A sum of squares for a compass model on a graph of seven sites and eight bonds

Each site has a spin ½ with Pauli matrices X, Y, Z, and a string is a product of these. Enclose the lowest eigenvalue E₀ of
  (a) H = X₁X₂ + Z₂Z₃ + Y₂Y₄ + Z₄Z₅ + X₄X₆ + X₄X₇ + X₅X₇ + Z₆Z₇
  (b) H = 3X₁X₂ + 3Y₂Y₃ + 3Z₂Z₄ + Y₄Y₅ + X₄X₆ + 3X₄X₇ + X₅X₇ + Z₆Z₇

Bounds are rounded outwards (lower ones down, upper ones up). Unless stated otherwise, percentages come from the rounded numbers as printed.

(a) Giving each term its own lowest eigenvalue, E₀ ≥ −8. The aim is to write the energy as a constant plus squares A†A, whose means cannot be negative. In A†A, two strings with real coefficients leave a cross term only if they commute, and a relative factor i reverses that. Take
  A₁ = 4X₅X₇ − 5Z₆Z₇ − 6iX₅Z₆Y₇
    A₁†A₁ = 77 + 48Z₆Z₇ + 60X₅X₇
  A₂ = 5 + 3X₁X₂ + 3Z₂Z₃ + 3Y₂Y₄ + iY₂X₄Z₅ − iY₂Z₄X₆ − iY₂Z₄X₇
    A₂†A₂ = 55 + 30X₁X₂ + 30Z₂Z₃ + 30Y₂Y₄ − 6X₁Z₂X₄Z₅ + 6X₁Z₂Z₄X₆ + 6X₁Z₂Z₄X₇ + 6X₂Z₃X₄Z₅ − 6X₂Z₃Z₄X₆ − 6X₂Z₃Z₄X₇ + 6Z₄Z₅ + 6X₄X₆ + 6X₄X₇ + 2X₆X₇
  A₃ = 8 + 4Z₄Z₅ + 4X₄X₆ + 4X₄X₇ + Z₆Z₇ + 2iX₁Z₂Y₄ − 2iX₂Z₃Y₄
    A₃†A₃ = 121 + 64Z₄Z₅ + 64X₄X₆ + 64X₄X₇ + 16Z₆Z₇ + 8Z₄Z₅Z₆Z₇ + 16X₁Z₂X₄Z₅ − 16X₂Z₃X₄Z₅ + 32X₆X₇ − 16X₁Z₂Z₄X₆ + 16X₂Z₃Z₄X₆ − 16X₁Z₂Z₄X₇ + 16X₂Z₃Z₄X₇
Let W = 4A₁†A₁ + 8A₂†A₂ + 3A₃†A₃, and compare it with the energy term by term:
operator | coefficient in W | in 240H
X₁X₂ | 8·30 = 240 | 240
Z₂Z₃ | 8·30 = 240 | 240
Y₂Y₄ | 8·30 = 240 | 240
Z₄Z₅ | 8·6 + 3·64 = 240 | 240
X₄X₆ | 8·6 + 3·64 = 240 | 240
X₄X₇ | 8·6 + 3·64 = 240 | 240
X₅X₇ | 4·60 = 240 | 240
Z₆Z₇ | 4·48 + 3·16 = 240 | 240
X₁Z₂X₄Z₅ | 8·(−6) + 3·16 = 0 | 0
X₁Z₂Z₄X₆ | 8·6 + 3·(−16) = 0 | 0
X₁Z₂Z₄X₇ | 8·6 + 3·(−16) = 0 | 0
X₂Z₃X₄Z₅ | 8·6 + 3·(−16) = 0 | 0
X₂Z₃Z₄X₆ | 8·(−6) + 3·16 = 0 | 0
X₂Z₃Z₄X₇ | 8·(−6) + 3·16 = 0 | 0
X₆X₇ | 8·2 + 3·32 = 112 | 0
Z₄Z₅Z₆Z₇ | 3·8 = 24 | 0
1 | 4·77 + 8·55 + 3·121 = 1111 | 0
So 240H = W − 1111 − 112X₆X₇ − 24Z₄Z₅Z₆Z₇. As ⟨W⟩ ≥ 0 and no string's mean exceeds 1 in size, E₀ ≥ (−1111 − 112 − 24)/240 = −1247/240 ≥ −5.1959.

For an upper bound, start from the uniform mixture with X₁X₂ = X₄X₆ = X₄X₇ = X₅X₇ = −1. With c = cos θ and s = sin θ, U = exp(iθG/2) has U†PU = cP + i·sPG if P anticommutes with G. Apply U in turn for
  G = X₁Y₂Z₃, c₁ = 21/29, s₁ = 20/29
  G = X₄Z₆Y₇, c₂ = 24/25, s₂ = 7/25
  G = Z₄Y₅X₇, c₃ = 24/25, s₃ = 7/25
  G = Y₂Z₄X₇, c₄ = 24/25, s₄ = −7/25
Only products of the fixed strings have nonzero means in the starting state, so ⟨X₁X₂⟩ = −c₁c₄ = −504/725, ⟨Z₂Z₃⟩ = −s₁c₄ = −96/145, ⟨Y₂Y₄⟩ = c₂c₃s₄ = −4032/15625, ⟨Z₄Z₅⟩ = −c₂s₃ = −168/625, ⟨X₄X₆⟩ = ⟨X₄X₇⟩ = −c₂c₃c₄ = −13824/15625, ⟨X₅X₇⟩ = −c₂c₃ = −576/625, ⟨Z₆Z₇⟩ = −s₂c₃c₄ = −4032/15625. This gives ⟨H⟩ = −504/725 − 96/145 − 4032/15625 − 168/625 − 13824/15625 − 13824/15625 − 576/625 − 4032/15625 ≤ −4.8332.

Hence −5.1959 ≤ E₀ ≤ −4.8332, a gap of 7.5% of the trial energy's depth below the spectrum's mean (at 0). Numerically (uncertified) E₀ ≈ −5.1559, so the upper bound has 89% of the slack. Of the unrounded lower bound's slack in the ground state, in shares rounded to add up, the squares in turn hold 18%, 21%, 52%, and the leftover terms 9%.

(b) Term by term, E₀ ≥ −16. Take
  A₁ = 3 + 2X₅X₇ + 2Z₆Z₇
    A₁² = 17 + 12X₅X₇ + 12Z₆Z₇
  A₂ = 9 + 3Z₂Z₄ + 2Y₄Y₅ + 2X₄X₆ + 6X₄X₇
    A₂² = 134 + 54Z₂Z₄ + 36Y₄Y₅ + 36X₄X₆ + 108X₄X₇ + 24X₆X₇
  A₃ = 3 + 2X₁X₂ + 2Y₂Y₃ + Z₂Z₄
    A₃² = 18 + 12X₁X₂ + 12Y₂Y₃ + 6Z₂Z₄
Let W = 3A₁² + A₂² + 9A₃²:
operator | in W | in 36H
X₁X₂ | 9·12 = 108 | 108
Y₂Y₃ | 9·12 = 108 | 108
Z₂Z₄ | 54 + 9·6 = 108 | 108
Y₄Y₅ | 36 | 36
X₄X₆ | 36 | 36
X₄X₇ | 108 | 108
X₅X₇ | 3·12 = 36 | 36
Z₆Z₇ | 3·12 = 36 | 36
X₆X₇ | 24 | 0
1 | 3·17 + 134 + 9·18 = 347 | 0
So 36H = W − 347 − 24X₆X₇. Thus E₀ ≥ (−347 − 24)/36 = −371/36 ≥ −10.3056.

For an upper bound, take these blocks side by side (unnormalized, with Z = 1 on ↑):
  |↑⟩ + |↓⟩ on site 1, with ⟨X₁⟩ = 1
  (2 − 2i)|↑↑⟩ + (3 − 3i)|↑↓⟩ − 4|↓↑⟩ − 3|↓↓⟩ on sites 2 and 4, with ⟨X₂⟩ = ⟨Y₂⟩ = −2/3, ⟨X₄⟩ = 16/17, ⟨Y₄⟩ = 0, ⟨Z₂Z₄⟩ = −1/3
  |↑⟩ + i|↓⟩ on site 3, with ⟨Y₃⟩ = 1
  |↑⟩ + |↓⟩ on site 5, with ⟨X₅⟩ = 1, ⟨Y₅⟩ = 0
  4|↑↑⟩ − 5|↑↓⟩ − 5|↓↑⟩ + 4|↓↓⟩ on sites 6 and 7, with ⟨X₆⟩ = ⟨X₇⟩ = −40/41, ⟨Z₆Z₇⟩ = −9/41
A term's mean is the product of its parts' means in the blocks. This gives ⟨H⟩ = 3·(−2/3) + 3·(−2/3) + 3·(−1/3) + (16/17)·(−40/41) + 3·(16/17)·(−40/41) − 40/41 − 9/41 = −6878/697 ≤ −9.8680.

Hence −10.3056 ≤ E₀ ≤ −9.8680, a gap of 4.4% of the trial energy's depth below the spectrum's mean (at 0). Numerically E₀ ≈ −10.1551, so the upper bound has 66% of the slack. The squares hold 72%, 26%, 2%, and the leftover terms 0%.